Choosing N-representability conditions beyond P, Q and G: 5 electrons in 6 orbitals of the radical B=[C]C

The radical C₂H₄B (SMILES B=[C]C, with its heavy atoms numbered from the left). Its heavy atoms lie along y. Bond lengths in Å: B–C2 1.35. We keep 5 electrons in 6 localized ROHF/6-31G orbitals of the doublet, and freeze the other 16. Filled in the mean field: 1 = σ(B–C2), 2 = πx(B–C2). Half filled: 3 = πz(B–C2). Empty: 4 = πx*(B–C2), 5 = πz*(B–C2), 6 = σ*(B–C2).

H = Σ h_pq E_pq + ½ Σ (pq|rs)(E_pq E_rs − δ_qr E_ps), where E_pq = a_p†a_q + b_p†b_q, and a and b annihilate up and down electrons. Our bounds are for this finite model, defined by these rounded integrals, with h_pq = h_qp, (pq|rs) = (qp|rs) = (rs|pq) and all others zero. All energies are in millihartree.
h11 = −2884, h22 = −2095, h33 = −2079, h44 = −1745, h55 = −1724, h66 = −1545, h16 = 214, h24 = 202, h35 = 164
(11|11) = 691, (11|22) = 493, (11|33) = 492, (11|44) = 470, (11|55) = 463, (11|66) = 635, (22|22) = 444, (22|33) = 406, (22|44) = 427, (22|55) = 389, (22|66) = 476, (33|33) = 444, (33|44) = 392, (33|55) = 415, (33|66) = 474, (44|44) = 447, (44|55) = 409, (44|66) = 478, (55|55) = 445, (55|66) = 473, (66|66) = 627
(12|12) = 72, (13|13) = 73, (14|14) = 26, (15|15) = 25, (16|16) = 125, (23|23) = 19, (24|24) = 119, (25|25) = 12, (26|26) = 29, (34|34) = 12, (35|35) = 112, (36|36) = 29, (45|45) = 18, (46|46) = 43, (56|56) = 43
(11|16) = −70, (11|24) = −50, (11|35) = −43, (22|16) = −48, (22|24) = −57, (22|35) = −44, (33|16) = −55, (33|24) = −56, (33|35) = −60, (44|16) = −20, (44|24) = −15, (44|35) = −12, (55|16) = −9, (55|24) = −4, (55|35) = 3, (66|16) = −59, (66|24) = −36, (66|35) = −30
(12|14) = −9, (12|26) = −4, (12|46) = 50, (13|15) = −6, (13|36) = −7, (13|56) = 50, (14|26) = 26, (14|46) = −1, (15|36) = 26, (15|56) = 3, (16|24) = 92, (16|35) = 89, (23|25) = −3, (23|34) = −5, (23|45) = 15, (24|35) = 92, (25|34) = 12, (25|45) = 2, (26|46) = 2, (36|56) = 1

How cheaply can we bound the energy E of the lowest doublet to within 1.5? The variational 2-RDM (two-electron reduced density matrix) lower bound, or bootstrap, is a semidefinite program. Its unknowns are the one- and two-body moments (expectation values), and it minimizes ⟨H⟩ under conditions that the true state meets. The moments that it finds, the minimizer, need not be those of any state. They can be taken real, and averaged over spin rotations and the changes of orbitals' signs that leave H unchanged. For an open shell, averaging over rotations makes the program smaller but the bound weaker. We start with the sum rules ⟨N⟩ = 5, ⟨E_pq N⟩ = 5⟨E_pq⟩ and ⟨S²⟩ = ¾, and with ⟨O†O⟩ ≥ 0 for every O that removes two electrons (the P condition), adds two (Q) or moves one (G). At each step we try further conditions, going on to larger ones, up to a limit, if none gains much. We shortlist them by their results, and from that list keep the cheapest that meets the target, or else the cheapest that gains at least two thirds as much as the best.

For orbital 1, say, α1 = a1†a1, β1 = b1†b1, α1′ = 1 − α1, n1 = E11, m1 = 2 − n1, q1 = n1 − 1, S1 is its spin, and z1, s1 and d1 project on zero, single and double occupation. A configuration lists the number of electrons in each orbital. The upper bound comes from a trial state, here the lowest doublet eigenvector, at −7426.58. Its main configurations, with their weights rounded down, are 221000 95.3%, 201200 1.8%, 210110 1.4%, 111101 0.52%, 120011 0.26%, 021002 0.17%. Numbers are computed in floating point unless they are called proved. Proved bounds are rounded outwards. Unproved energies and gains can be off by 1 in their last digit, as we round them so that they add up. Working uses the printed numbers, an expectation value given without working uses the unrounded moments, and a 0 may be a small number rounded.

Step 1. P, Q and G give −7435.41, which leaves a gap of 8.83. We show a few of the moments, rounded, in units of 10⁻⁴. We mostly pick ones that differ a lot from the trial state's, or that a test below depends on.
moment | meaning | trial state | minimizer
m2 | holes in πx(B–C2) | 616 | 1763
q3 | excess electrons in πz(B–C2) | −183 | 800
s3 | πz(B–C2) singly occupied | 9813 | 8802
z1 | σ(B–C2) empty | 24 | 78
S1·S2 | spin correlation of σ(B–C2) and πx(B–C2) | −27 | −65
E53² | a pair from πz(B–C2) to πz*(B–C2) | 0 | −412
E42E53 | electrons from πx(B–C2) to πx*(B–C2) and from πz(B–C2) to πz*(B–C2) | −1637 | −2114
Against the trial state, the minimizer changes the terms of H that move no electrons by +13.1. Among the others, it saves most on moving two electrons from πx(B–C2) and πz(B–C2) to πx*(B–C2) and πz*(B–C2) (−8.5), then a pair from πz(B–C2) to πz*(B–C2) (−4.6), then two electrons from σ(B–C2) and πz(B–C2) to πz*(B–C2) and σ*(B–C2) (−4.1).

Erdahl's T1 condition is ⟨O†O + OO†⟩ ≥ 0 for any sum O of products of three annihilators. The three-body terms cancel. T2 is like T1, but for products of a creator followed by two annihilators. The negative eigenvalues of the whole T1 matrix, over spin orbitals, add up to −1454 in those units, with most weight on products of the orbitals 234 (21%), 146 (10%), 235 (8%) and 156 (7%). Those of T2 add up to −4144, led by 2†16 (5%), 1†12 (5%), 1†16 (5%) and 4†34 (4%).

To find the numbered tests, we scan thousands of simple inequalities at the minimizer, and pick a few that it breaks, favouring short ones with a large estimated gain. For contrast, we sometimes add one that it meets.

(1) While σ(B–C2) holds one electron, the other orbitals have spin 0 or 1, to make ½ in all. Then S1·S = ½(S² + S1² − (S − S1)²) is ¾ or −¼. So S1·S ≥ −¼ s1.
⟨S1·S⟩ = ⟨¾ s1 + S1·S2 + S1·S3 + S1·S4 + S1·S5 + S1·S6⟩ = ¾(23) + (−65) + (−29) + 18 + 15 + (−24) ≈ −68
⟨¼ s1 + S1·S⟩ = ¼(23) + (−68) ≈ −62, which is impossible. The trial state gives 31.

(2) The spin of σ(B–C2) can't pair fully with πx(B–C2) and σ*(B–C2) at once. They have spin j ≤ 1, and its product with a spin ½ is at least −(j + 1)/2. So S1·(S2 + S6) ≥ −s1.
⟨s1 + S1·S2 + S1·S6⟩ = 23 + (−65) + (−24) = −66, which is impossible. The trial state gives 13.8. Mixing in 66/79.8 ≈ 83% of the trial state would repair it, so alone it can close at most that much of the gap.

Braces limit O to some orbitals. Three sets in braces give the orbitals for each of O's three factors. We can ask that a few orbitals have a positive reduced density matrix, with only the electron numbers and spins that the other orbitals can complete. Its higher moments are new unknowns, shared with any other condition on those orbitals.
A condition's cost is its number of Lagrange multipliers: one for an equation or inequality, and r(r + 1)/2 for each spin block with r rows, which makes 2034 for P, Q and G. Its least eigenvalue is that of its matrix at the current minimizer, in the moments' units, with a row for each distinct product of operators. Its gain is the rise in the bound when we add it and solve again. A density matrix has a row for each allowed state. Higher moments are chosen to make the least eigenvalue as large as possible, even where kept conditions share them.
To search for good orbitals for a type of condition, we estimate the gains of many choices, solve with up to three of the most promising, and list the best. Other candidates may just take the orbitals of a numbered test. In all we solve with 14 conditions, and list 7.
condition | cost | least eigenvalue | gain
(2) alone | 1 | – | 0.65
(1) for every choice of orbitals | 6 | – | 0.63
T1 on {2,3,4} | 37 | −147 | 0.45
(2) for every choice of orbitals | 60 | – | 0.76
density matrix of {1,2,6} | 104 | −2.4 | 1.19
T2 on {1,6}†{1,2}{1,4} | 126 | −40 | 0.78
T2 on {1,2,6} | 423 | −36 | 0.62
We keep the density matrix of {1,2,6}, and the gap falls to 7.64.

Step 2.
moment | meaning | trial state | minimizer
q3 | excess electrons in πz(B–C2) | −183 | 744
s3 | πz(B–C2) singly occupied | 9813 | 8936
m2n4 | holes in πx(B–C2) times electrons in πx*(B–C2) | 995 | 1144
S5·S6 | spin correlation of πz*(B–C2) and σ*(B–C2) | −12 | −48
E42E53 | electrons from πx(B–C2) to πx*(B–C2) and from πz(B–C2) to πz*(B–C2) | −1637 | −2120

The negative eigenvalues of T1 add up to −1222, led by 234 (25%), 156 (7%), 235 (7%) and 335 (7%). Those of T2 add up to −3451, led by 4†34 (5%), 4†24 (5%), 5†24 (4%) and 4†35 (4%).

(3) X = α1′ + α2′ − α4 − α6 takes integer values, so X(X − 1) ≥ 0.
⟨½X(X − 1)⟩ = ⟨α4 + α6 + α1′α2′ − α1′α4 − α1′α6 − α2′α4 − α2′α6 + α4α6⟩ = 332 + 70 + 25 − 38 − 68 − 331 − 22 + 2 = −30, which is impossible. The trial state gives 8.5. So alone it can close at most 30/38.5 ≈ 78% of the gap.

(4) The spin of σ*(B–C2) can't pair fully with σ(B–C2), πx*(B–C2) and πz*(B–C2) at once. They have spin j ≤ 3/2. So S6·(S1 + S4 + S5) ≥ −(5/4) s6.
⟨(5/4) s6 + S1·S6 + S4·S6 + S5·S6⟩ = (5/4)(81) + (−26) + (−45) + (−48) = −17.75, which is impossible. The trial state gives 22.4. So alone it can close at most 17.75/40.15 ≈ 44% of the gap.

We solve with 14 conditions, and list 7.
condition | cost | least eigenvalue | gain
(4) alone | 1 | – | 0.15
(3) alone | 1 | – | 0.52
T1 on {2,3,4} | 37 | −149 | 0.33
density matrix of {2,3,4} | 104 | −12 | 0.72
density matrices of {1,3,6}, {2,3,4} and {2,4,6} | 312 | −12 | 1.31
T2 on {1,6}†{2,4}{1,3,6} | 378 | −48 | 0.48
T2 on {2,4,6} | 423 | −14 | 0.15
We keep the density matrices of {1,3,6}, {2,3,4} and {2,4,6}, and the gap falls to 6.33.

Step 3.
moment | meaning | trial state | minimizer
d6 | σ*(B–C2) doubly occupied | 21 | 31
q3 | excess electrons in πz(B–C2) | −183 | 970
s3 | πz(B–C2) singly occupied | 9813 | 8775
S5·S6 | spin correlation of πz*(B–C2) and σ*(B–C2) | −12 | −44
E42E53 | electrons from πx(B–C2) to πx*(B–C2) and from πz(B–C2) to πz*(B–C2) | −1637 | −1966

The negative eigenvalues of T1 add up to −266, led by 125 (13%), 146 (12%), 124 (11%) and 334 (10%). Those of T2 add up to −1560, led by 5†25 (8%), 5†35 (5%), 6†25 (5%) and 6†16 (5%).

(5) While σ*(B–C2) holds one electron, the other orbitals have spin 0 or 1, to make ½ in all. Then S6·S = ½(S² + S6² − (S − S6)²) is ¾ or −¼. So S6·S ≥ −¼ s6.
⟨S6·S⟩ = ⟨¾ s6 + S1·S6 + S2·S6 + S3·S6 + S4·S6 + S5·S6⟩ = ¾(80) + (−31) + 12 + 10 + (−45) + (−44) = −38
⟨¼ s6 + S6·S⟩ = ¼(80) + (−38) = −18, which is impossible. The trial state gives 16.6. So alone it can close at most 18/34.6 ≈ 52% of the gap.

(6) X = q3 + n5, the electrons in πz(B–C2) and πz*(B–C2) less 1, takes integer values, so X² ≥ X.
⟨X⟩ = ⟨q3 + n5⟩ = 970 + 307 = 1277
⟨X²⟩ = ⟨1 + n5 − s3 + 2 d5 + 2 q3n5⟩ = 10000 + 307 − 8775 + 2(67) + 2(−236) = 1194
⟨½X(X − 1)⟩ = ½(1194) − ½(1277) = −41.5, which is impossible. The trial state gives 6.5.

(7) Let T = S4 + S5 + S6, the spin of πx*(B–C2), πz*(B–C2) and σ*(B–C2), and X = s4 − s5 − s6. If just 4 is singly occupied, X = 1 and a spin is left over, so T² ≥ ¾. Otherwise X ≤ 0. So T² ≥ ¾X.
⟨T² − ¾X⟩ = ⟨(3/2) s5 + (3/2) s6 + 2 S4·S5 + 2 S4·S6 + 2 S5·S6⟩ = (3/2)(172) + (3/2)(80) + 2(−53) + 2(−45) + 2(−44) = 94, so it holds. The trial state gives 251.

T2′ extends T2 by letting each of its two squares add its own single annihilators, on any of the same orbitals, to O. Doublet or quartet limits O to that spin.
We solve with 31 conditions, and list 12. From a long list like this one we also drop some at random, but never the best of all.
condition | cost | least eigenvalue | gain
(5) alone | 1 | – | 0.07
(5) for every choice of orbitals | 6 | – | 0.07
(6) for every choice of orbitals | 15 | – | 0.09
T2 on {1,2} | 39 | 14 | 0.00
T2′ on {1,2} | 81 | 14 | 0.00
T2 on {3,5,6}†{2}{5,6} | 99 | −23 | 0.15
density matrices of {1,5,6}, {2,3,5}, {2,5,6} and {4,5,6} | 416 | −3.3 | 0.72
T2 on {4,5,6} | 423 | −5.6 | 0.04
quartet T2 on {1,5,6}†{1,3,4,5,6}{2,3,4,5,6} | 1035 | −21 | 0.74
all of T1 | 2695 | −32 | 1.28
quartet T2 on {1,2,4,5,6}†{1,3,4,5,6}{2,3,4,5,6} | 2850 | −22 | 1.18
T2′ on {1,3,4,5,6}†{1,5,6}{1,2,4,6} | 7363 | −43 | 1.63
We keep all of T1, and the gap falls to 5.05.

Step 4.
moment | meaning | trial state | minimizer
m2 | holes in πx(B–C2) | 616 | 2363
q3 | excess electrons in πz(B–C2) | −183 | 1461
s3 | πz(B–C2) singly occupied | 9813 | 8192
E53² | a pair from πz(B–C2) to πz*(B–C2) | 0 | −720
E51E63 | electrons from σ(B–C2) to πz*(B–C2) and from πz(B–C2) to σ*(B–C2) | 62 | −330
Against the trial state, the minimizer changes the terms of H that move no electrons by +10.8. Among the others, it saves most on moving a pair from πz(B–C2) to πz*(B–C2) (−8.1), then two electrons from σ(B–C2) and πz(B–C2) to πz*(B–C2) and σ*(B–C2) (−4.3), then two electrons from πx(B–C2) and πz(B–C2) to πx*(B–C2) and πz*(B–C2) (−4.1).

The negative eigenvalues of T2 add up to −1091, led by 5†25 (12%), 5†35 (6%), 5†45 (6%) and 6†16 (5%).

We solve with 6 conditions, and list 4.
condition | cost | least eigenvalue | gain
density matrices of {2,3,4,5} and {2,3,5,6} | 1692 | −1.9 | 2.16
T2 on {2,3,5,6} | 2380 | −42 | 0.43
T2 on {1,5,6}†{1,2,4,6}{2,3,4,5,6} | 5274 | −26 | 0.77
T2′ on {1,3,4,5,6}†{1,5,6}{1,2,4,6} | 7363 | −51 | 1.25
We keep the density matrices of {2,3,4,5} and {2,3,5,6}, and the gap falls to 2.89.

Step 5.
moment | meaning | trial state | minimizer
m2 | holes in πx(B–C2) | 616 | 1045
q3 | excess electrons in πz(B–C2) | −183 | 178
s3 | πz(B–C2) singly occupied | 9813 | 9432
E42E53 | electrons from πx(B–C2) to πx*(B–C2) and from πz(B–C2) to πz*(B–C2) | −1637 | −1791
E51E63 | electrons from σ(B–C2) to πz*(B–C2) and from πz(B–C2) to σ*(B–C2) | 62 | −152

The whole T1 matrix has hardly any negative part. The negative eigenvalues of T2 add up to −256, led by 1†16 (10%), 2†14 (9%), 6†16 (9%) and 6†26 (7%).

(8) Let T = S1 + S6, the spin of σ(B–C2) and σ*(B–C2), and R = S − T. They must couple to spin ½, so T·S = ½(S² + T² − R²) is 0 if T² = 0, and otherwise has these ranges: T² = ¾, −¼ to ¾; T² = 2, −½ to 1. So T² + 3 T·S ≥ 0.
⟨T²⟩ = ⟨¾ s1 + ¾ s6 + 2 S1·S6⟩ = ¾(75) + ¾(79) + 2(−40) = 35.5
⟨T·R⟩ = ⟨S1·S2 + S1·S3 + S1·S4 + S1·S5 + S2·S6 + S3·S6 + S4·S6 + S5·S6⟩ = −32 + (−9) + 19 + 13 + 14 + 6 + (−26) + (−26) = −41
With T·S = T² + T·R, ⟨T² + 3 T·S⟩ = ⟨4 T² + 3 T·R⟩ = 4(35.5) + 3(−41) = 19, so it holds. The trial state gives 59.

The Brillouin conditions are ⟨[H, E_pq]⟩ = 0, which holds in any eigenstate.
We solve with 9 conditions, and list 7.
condition | cost | least eigenvalue | gain
Brillouin conditions | 15 | – | 0.01
density matrices of {1,2,3}, {1,2,4}, {1,2,5} and {1,4,6} | 416 | −0.19 | 0.04
T1 on {1,2,3,4,5} | 875 | 2.8 | 0.00
T2 on {1,2,3,4,5,6}†{1,2}{1,4,5,6} | 4998 | −4.5 | 0.14
T2′ on {1,3,4,5,6}†{1,5,6}{1,2,4,6} | 7363 | −14 | 0.54
T2′ on {2,3,4,5,6}†{1,2,3,5}{1,2,3,4,6} | 16513 | −21 | 1.89
T2 on {1,2,3,4,5,6}†{1,2,3,6}{1,4,5,6} | 17277 | −14 | 0.86
We keep T2′ on {2,3,4,5,6}†{1,2,3,5}{1,2,3,4,6}, and the gap falls to 1.00.

These five additions cost 21316, and meet the target. Leaving out each addition in turn would lose 0.00, 0.00, 0.18, 0.01 and 1.89. So all of T1, the costliest that the target can spare, could now be dropped, which would save 2695 and leave a gap of 1.18. For comparison, P, Q and G would leave 5.93 with all of T1 at a cost of 2695, or 0.58 with all of T2′ at a cost of 30201.

For the member of the multiplet with Sz = S, which S₊ annihilates, instead of the average over rotations, P, Q and G alone would cost 5772 and leave an energy gap of 3.51.

For the conditions that we kept, the Lagrange multipliers write H as a constant plus terms with nonnegative expectation values (a sum-of-squares certificate, too long to print). Rounding them and the trial state, checking in exact arithmetic and rounding the result outwards proves −7427.59 ≤ E ≤ −7426.58.
Evaluating the certificate in the trial state shows where the remaining gap is, rounded so as to add up: 0.01 in P, 0.03 in Q, 0.33 in G, 0.10 in all of T1, 0.03 in the density matrices of {2,3,4,5} and {2,3,5,6} and 0.50 in T2′ on {2,3,4,5,6}†{1,2,3,5}{1,2,3,4,6}. The other conditions have under 0.01 each.